Bounds along a uniform stretch of LiH₅⁶⁺ (regular octahedron)

Two electrons move in the continuum around fixed nuclei: Li and H(1) are the poles of a regular octahedron with every edge R, and H(2), H(3), H(4) and H(5) go round its equator. In atomic units Ĥ = h₁ + h₂ + 1/r₁₂ + 23.5355…/R, with h = −∇²/2 − 3/r_Li − 1/r_H(1) − 1/r_H(2) − 1/r_H(3) − 1/r_H(4) − 1/r_H(5), and the last term of Ĥ is the Coulomb energy among the centres. A third electron is also added, with its own h and repulsions. The point group is C4v, with Li at (0, 0, 0.53)R, H(1) at (0, 0, −0.88)R and H(2) at (0.71, 0, −0.18)R and the others placed by symmetry. Enclose the lowest singlet, triplet, doublet and quartet at R = 1, 1.5 and 3, and the two-electron levels between those sizes.

Bounds are rounded outwards (lower ones down, upper ones up), with a²L rounded down and the tangents' coefficients up. Gaps come from the printed numbers.

Certified lower bounds on the lowest few levels of h are:

R | 1a₁ | 2a₁ | 1e | 3a₁
1 | −9.445 | −6.467 | −5.495 | −4.008
1.5 | −7.710 | −5.265 | −4.464 | −3.583
3 | −6.079 | −3.235 | −2.872 | −2.613

The electrons' repulsion is positive, so filling those levels gives a lower bound, called bare. Bazley's bound restores part of the repulsion, by the Cauchy–Schwarz inequality 1/r₁₂ ≥ (Q r₁₂ Q)⁻¹ on a set Q of orbital pairs. Correlated Gaussians give the upper bound. If that lies below Bazley's bound ρ on the next level of the same symmetry (or a later one, if several are treated together), their residual, weighted by the inverse kinetic energy, gives a third lower bound (Temple and Lehmann). The lowest singlet has no node and so is totally symmetric, while for other spins the lower bounds are taken over every symmetry and Gaussians are tried in the likeliest. The leading configurations' weights are uncertified. These first tables omit the Coulomb energy among the centres, and give in brackets the gap to the upper bound as a share of the trial function's mean electron repulsion W.

R | lowest singlet found | W | bare | Bazley | ρ | best enclosure
1 | ¹A₁ (1a₁)² 97% | 1.504 | −18.890 | −17.360 (7.3%) | −14.682 | [−17.249873, −17.249736] (0.0091%)
1.5 | ¹A₁ (1a₁)² 94%, 1a₁ 2a₁ 3% | 1.460 | −15.420 | −13.904 (8.9%) | −10.651 (above two levels) | [−13.77412, −13.77362] (0.034%)
3 | ¹A₁ (1a₁)² 96% | 1.558 | −12.158 | −10.592 (10%) | −8.835 | [−10.432093, −10.431963] (0.0083%)

R | lowest triplet found | W | bare | Bazley | ρ | best enclosure
1 | ³A₁ 1a₁ 2a₁ over 99% | 0.872 | −15.912 | −15.033 (2.1%) | −12.725 | [−15.015320, −15.015065] (0.029%)
1.5 | ³A₁ 1a₁ 2a₁ 99% | 0.675 | −12.975 | −12.285 (2.2%) | −10.718 | [−12.27281, −12.27019] (0.39%)
3 | ³A₁ 1a₁ 2a₁ 94%, 1a₁ 3a₁ 5% | 0.418 | −9.314 | −8.858 (2.5%) | −8.324 | [−8.848218, −8.847666] (0.13%)

R | lowest doublet found | W | bare | Bazley | ρ | best enclosure
1 | ²A₁ | 3.347 | −25.357 | −21.932 (5.3%) | −19.936 | [−21.863, −21.756] (3.2%)
1.5 | ²A₁ | 2.842 | −20.685 | −17.739 (6.0%) | −16.33 | [−17.6551, −17.5689] (3.0%)
3 | ²A₁ | 2.292 | −15.393 | −12.974 (7.4%) | −12.511 | [−12.974, −12.805] (7.4%)

R | lowest quartet found | W | bare | Bazley | ρ | best enclosure
1 | ⁴E | 2.458 | −21.407 | −18.897 (2.5%) | −17.105 | [−18.8646, −18.8362] (1.2%)
1.5 | ⁴E | 1.909 | −17.439 | −15.469 (2.4%) | −14.233 | [−15.469, −15.424] (2.4%)
3 | ⁴E | 1.127 | −12.186 | −10.944 (2.0%) | −10.422 | [−10.944, −10.921] (2.0%)

R | triplet − singlet with Bazley's bounds | with the best
1 | [2.216736, 2.344935] | [2.234416, 2.234808]
1.5 | [1.48862, 1.63381] | [1.50081, 1.50393]
3 | [1.573963, 1.744334] | [1.583745, 1.584427]

Scaling lengths by R turns R²Ĥ into a kinetic energy plus R times a fixed potential, so for the total energy R²E is concave. At each size a, adding the centres' unrounded energy gives totals L ≤ E ≤ U. Chords of a²L bound R²E from below, and the trial function, of kinetic energy T, gives the tangent a²T + a(U − T)R from above. U is raised by 0.0001, which covers the rounding of T for R ≥ a/2.

a | singlet [L, U] | T | a²L | tangent | halfway to the next size
1 | [6.2856, 6.2859] | 7.0410 | 6.2856 | 7.0410 − 0.7551R | E(1.25) ∈ [3.39, 3.91]
1.5 | [1.9162, 1.9169] | 6.8103 | 4.3114 | 15.3232 − 7.3401R | E(2.25) ∈ [−1.9, −0.2]
3 | [−2.5870, −2.5866] | 7.2354 | −23.2830 | 65.1186 − 29.4660R | —

a | triplet [L, U] | T | a²L | tangent | halfway to the next size
1 | [8.5202, 8.5206] | 7.6316 | 8.5202 | 7.6316 + 0.8890R | E(1.25) ∈ [5.18, 5.59]
1.5 | [3.4175, 3.4203] | 6.1579 | 7.6893 | 13.8553 − 4.1064R | E(2.25) ∈ [−0.2, 1.0]
3 | [−1.0031, −1.0023] | 5.0385 | −9.0279 | 45.3465 − 18.1224R | —